Ground-state bootstrap of a Kerr oscillator

A bosonic mode a has, with no cut-off on the number of quanta,
  H = a†²a² − 4a†a + (a†²a + a†a²).
Bound its lowest eigenvalue E₀ on both sides.

Bounds, including derived ones, are rounded outwards (lower ones down, upper ones up). Widths and growth factors come from the printed numbers, and keep two significant digits.

Means are taken in a ground state, averaged over complex conjugation, so they are real. The equation of motion is
  [a, H] = 2a†a² + 2a†a + a² − 4a
For y(m, n) = ⟨a†ᵐaⁿ⟩, stationarity is the recursion
  2(m − n) y(m + 1, n + 1) + (m − 2n) y(m + 1, n) + (2m − n) y(m, n + 1) + (m − n)(m + n − 5) y(m, n) − n(n − 1) y(m, n − 1) + m(m − 1) y(m − 1, n) = 0
Some of its first cases, as ⟨[O, H]⟩ = 0, are
  O = a: 2⟨a†a²⟩ + ⟨a²⟩ + 2⟨a†a⟩ − 4⟨a⟩ = 0
  O = a²: 4⟨a†a³⟩ + 2⟨a³⟩ + 4⟨a†a²⟩ − 6⟨a²⟩ + 2⟨a⟩ = 0
  O = a†a²: 2⟨a†²a³⟩ + 3⟨a†²a²⟩ − 2⟨a†a²⟩ + 2⟨a†a⟩ = 0
  O = a³: 6⟨a†a⁴⟩ + 3⟨a⁴⟩ + 6⟨a†a³⟩ − 6⟨a³⟩ + 6⟨a²⟩ = 0
No operator lowers the ground energy, so ⟨O†[H, O]⟩ ≥ 0:
  O = a: −2⟨a†²a²⟩ − 3⟨a†a²⟩ + 4⟨a†a⟩ ≥ 0
  O = a†: 2⟨a†²a²⟩ + 3⟨a†a²⟩ + 4⟨a⟩ − 4 ≥ 0
  O = a†a: −⟨a†a²⟩ ≥ 0
  O = a²: −4⟨a†³a³⟩ − 6⟨a†²a³⟩ + 6⟨a†²a²⟩ − 2⟨a†a²⟩ ≥ 0
  O = a†²: 4⟨a†³a³⟩ + 6⟨a†²a³⟩ + 18⟨a†²a²⟩ + 30⟨a†a²⟩ + 24⟨a⟩ − 12 ≥ 0

For a short certificate, H equals −19.1 + v†Gv, where the positive pivots of G's Gaussian elimination show that it is a sum of squares:
  v = (a², a†a, a, a†, 1), G = [0.0773, 0, 0.3238, 0, 0.375; 0, 0.9227, −0.3508, 1.027, −3.802; 0.3238, −0.3508, 1.5283, −0.375, 3.147; 0, 1.027, −0.375, 1.153, −4.174; 0.375, −3.802, 3.147, −4.174, 17.947], pivots ≈ 0.077, 0.92, 0.039, 0.0037, 0.011
So E₀ ≥ −19.1.

By themselves, squares O†O with O above degree 2 add nothing, since their leading terms can't cancel. They count in the rows that impose both ⟨O†O⟩ ≥ 0 and ⟨O†[H, O]⟩ ≥ 0. The table has the least and greatest ⟨H⟩ that the constraints allow, for all O up to a degree, from exactly checked semidefinite duals. The width between them is relative to 1.52, the best upper bound's gain over the best coherent state, whose energy is about −17.548.

constraints | free moments | lower | upper | width | seconds
squares only | 8 | −19.0689 | none | — | 0.02
both, degree 2 | 7 | −19.0689 | −10.44 | 5.7 | 0.03
both, degree 3 | 10 | −19.0666216 | −19.0613 | 0.0035 | 0.06
both, degree 4 | 13 | −19.06661582 | −19.066603 | 8.4×10⁻⁶ | 0.1
both, degree 5 | 16 | −19.06661582 | −19.06661581 | 6.6×10⁻⁹ | 0.1

A trial state with 70 oscillator states gives E₀ ≤ −19.06661581. With constraints left out at degree 3, each bound's distance from the opposite end of the best interval, [−19.06661582, −19.06661581], grows by the factor in brackets:

restriction | lower | upper
O above degree 2 only annihilates | −19.06739 (×130) | −10.56 (×1600)
O above degree 2 has at most one creation operator | −19.06721 (×100) | −11.86 (×1400)
⟨O†[H, O]⟩ ≥ 0 only to degree 2, stationarity kept | −19.06680 (×32) | −11.87 (×1400)
⟨O†O⟩ only to degree 2 | −19.06748 (×150) | −19.010 (×11)

With ⟨H⟩ at most the trial state's energy, the constraints bound other means, beside uncertified values.

mean of | certified at degree 3 | an optimum with squares only
a†a | [5.84537, 5.84540] | 5.85
a†²a² | [30.47258, 30.47270] | 30.46
a† + a | [−4.71344, −4.71342] | −4.71
a†² + a² | [10.08014, 10.08019] | 10.07

The best coherent state, rounded to a = −2.4, gives E₀ ≤ −17.510. On the Fock states |4⟩, |5⟩, |6⟩, |7⟩, |8⟩,
  H = [−4, 4√5, 0, 0, 0; 4√5, 0, 5√6, 0, 0; 0, 5√6, 6, 6√7, 0; 0, 0, 6√7, 14, 14√2; 0, 0, 0, 14√2, 24],
and the vector (−0.65, 1, −0.98, 0.69, −0.33) gives E₀ ≤ −17.7. The ratio ⟨a†²a²⟩/⟨a†a⟩² is in [0.8918, 0.8919], so the number distribution is narrower than Poisson's. The variance of a + a† is in [0.5543, 0.5547], below the vacuum's 1.